A one-dimensional cluster A₃BC with contact forces

The real line holds three bosons A of mass 1, one particle B of mass 3 and one particle C of mass 9. H = Σpᵢ²/2mᵢ + Σgᵢⱼδ(xᵢ − xⱼ) over ten pairs (ħ = 1), where g(AA) = 2, g(AB) = −2, g(AC) = −2 and g(BC) = 1. Is A₃BC stable, and where is the bottom E of its spectrum?

Decimal bounds are rounded outwards (lower ones down, upper ones up). Percentages come from the printed bounds.

A pair of reduced mass μ has the cusp exp(−κ|x|), with κ = −μg: κ(AA) = −2 × 1/2 = −1, κ(AB) = 2 × 3/4 = 3/2, κ(AC) = 2 × 9/10 = 9/5 and κ(BC) = −1 × 9/4 = −9/4. So AB is bound at −½ × 3/2 × 2 = −3/2 and AC is bound at −½ × 9/5 × 2 = −9/5.

Hall–Post: the internal kinetic energy is the sum of the pairs' relative ones with weights (mᵢ + mⱼ)/15, and each weight divides that pair's energy. Dropping the AA and BC repulsion leaves E ≥ −3 × (3/2)/(4/15) − 3 × (9/5)/(2/3) = −999/40 = −24.9750.

Barta: E is at least the least Hψ/ψ of any positive ψ. The product ψ of the ten cusps cancels every δ, and decays in each gap at the rate a = Σκ of the pairs spanning it. With vᵢ = −∂ᵢ ln ψ/mᵢ, the ten orderings up to reflection have
ordering | a | v | Hψ/ψ = −Σ½mv² | probability, rounded to sum to 1
AAABC | 13/10, 23/5, 99/10, 63/20 | −13/10, −33/10, −53/10, 9/4, 7/20 | −712/25 | 0.0016
AAACB | 13/10, 23/5, 99/10, 9/4 | −13/10, −33/10, −53/10, 17/20, 3/4 | −2443/100 | 0.0022
AABAC | 13/10, 23/5, 17/20, 63/20 | −13/10, −33/10, 5/4, −23/10, 7/20 | −1183/100 | 0.0183
AABCA | 13/10, 23/5, 17/20, 13/10 | −13/10, −33/10, 5/4, −1/20, 13/10 | −949/100 | 0.0443
AACAB | 13/10, 23/5, 11/20, 9/4 | −13/10, −33/10, 9/20, −17/10, 3/4 | −949/100 | 0.0395
AACBA | 13/10, 23/5, 11/20, 13/10 | −13/10, −33/10, 9/20, −1/4, 13/10 | −407/50 | 0.0685
ABAAC | 13/10, 11/20, 17/20, 63/20 | −13/10, 1/4, −3/10, −23/10, 7/20 | −209/50 | 0.1529
ABACA | 13/10, 11/20, 17/20, 13/10 | −13/10, 1/4, −3/10, −1/20, 13/10 | −46/25 | 0.3704
ACAAB | 13/10, 17/20, 11/20, 9/4 | −13/10, 1/20, 3/10, −17/10, 3/4 | −319/100 | 0.2140
BAAAC | 9/4, 11/20, 17/20, 63/20 | −3/4, 17/10, −3/10, −23/10, 7/20 | −553/100 | 0.0883
The least value, in AAABC, proves E ≥ −712/25 = −28.4800. The probabilities go as 1/Πa, and averaging with their unrounded values gives E ≤ −4.1592.

The v need not be a gradient. Squaring ∂ᵢ + mᵢvᵢ proves E ≥ −max Σ½mv² whenever the separation speeds of two neighbours, before and after their exchange, add up to at least −2g: −4 for AA, 4 for AB, 4 for AC and −2 for BC. The optimum rounds to this, with v reversed and negated in mirror images.
ordering | v | Σ½mv²
AAABC | 0, −0.96, −2.96, 1.31, 0 | 7.41575
AAACB | 0, −1.29, −3.29, 0.51, 0 | 7.41455
AABAC | −0.8, −2.8, −0.61, −0.88, 0.7 | 7.39035
AABCA | −0.58, −2.58, 0.92, −0.2, 2.22 | 7.4102
AACAB | −0.71, −2.71, −0.13, 0.07, 1.51 | 7.42275
AACBA | −0.83, −2.83, 0.36, −0.52, 2.04 | 7.4185
ABAAC | −2.02, −1.17, 0.64, −1.36, 0.69 | 7.3656
ABACA | −2.32, −0.95, −0.45, 0.36, 2.31 | 7.39745
ACAAB | −1.78, −0.37, 1.05, −0.95, 1.68 | 7.43635
BAAAC | −1.27, 1.88, −0.12, −2.12, 0.47 | 7.435
In AABCA, for instance, AA has 2 × (−2) = −4, AB has 3.5 + 0.5 = 4 with ABACA, BC has −1.12 − 0.88 = −2 with AACBA and CA has 2.42 + 1.58 = 4 with AABAC. Hence E ≥ −7.43635.

For an upper bound, let the rate in a gap depend freely on the two groups that it separates: a = 1.6 for A–A₂BC, 3.6 for B–A₃C, 4.6 for C–A₃B, 4.4 for A₂–ABC, 2.7 for AB–A₂C, 3 for AC–A₂B and 8.2 for BC–A₃.
ordering | probability | v | Σ½mv² | contacts Σga
AAABC | 0.0198 | −1.6, −2.8, −3.8, 1.2, 23/45 | 15.76 | 3.2 + 8.8 − 16.4 + 4.6 = 0.2
AAACB | 0.0253 | −1.6, −2.8, −3.8, 23/45, 1.2 | 15.76 | 3.2 + 8.8 − 16.4 + 3.6 = −0.8
AABAC | 0.0542 | −1.6, −2.8, 7/15, −1.6, 23/45 | 7.982 | 3.2 − 8.8 − 6 − 9.2 = −20.8
AABCA | 0.1559 | −1.6, −2.8, 7/15, 7/45, 1.6 | 6.916 | 3.2 − 8.8 + 3 − 3.2 = −5.8
AACAB | 0.0770 | −1.6, −2.8, 17/90, −0.9, 1.2 | 7.926 | 3.2 − 8.8 − 5.4 − 7.2 = −18.2
AACBA | 0.1732 | −1.6, −2.8, 17/90, 11/30, 1.6 | 6.842 | 3.2 − 8.8 + 2.7 − 3.2 = −6.1
ABAAC | 0.0884 | −1.6, −11/30, −0.3, −1.6, 23/45 | 3.982 | −3.2 − 5.4 + 6 − 9.2 = −11.8
ABACA | 0.2540 | −1.6, −11/30, −0.3, 7/45, 1.6 | 2.916 | −3.2 − 5.4 − 6 − 3.2 = −17.8
ACAAB | 0.1129 | −1.6, −7/45, 0.3, −0.9, 1.2 | 3.999 | −3.2 − 6 + 5.4 − 7.2 = −11
BAAAC | 0.0393 | −1.2, 0.9, −0.3, −1.6, 23/45 | 5.066 | −7.2 + 5.4 + 6 − 9.2 = −5
The unrounded entries give E ≤ −5.7474, and sums of 3, 8 and 24 such functions, with identical particles told apart and then symmetrized, give −5.8569, −6.0251 and −6.1272 (3.6 s).

Against E ≤ −6.1272, relative gaps are 308% for Hall–Post, 365% for Barta and 21% for the unrounded v, whose bound is −7.4108 (30 ms). Dropping the AA repulsion lowers that to −12.465. Dropping the BC repulsion lowers that to −8.356.

The same bound on the fragments gives thresholds of at least −6.1587 for A + A₂BC, at least −4.1080 for AC + A₂B, at least −4.0855 for AB + A₂C, at least −3.9087 for A₂ + ABC, at least −3.0110 for B + A₃C, at least −2.7705 for C + A₃B and 0 for BC + A₃. The upper bound is not below the value for A + A₂BC, so stability is left open.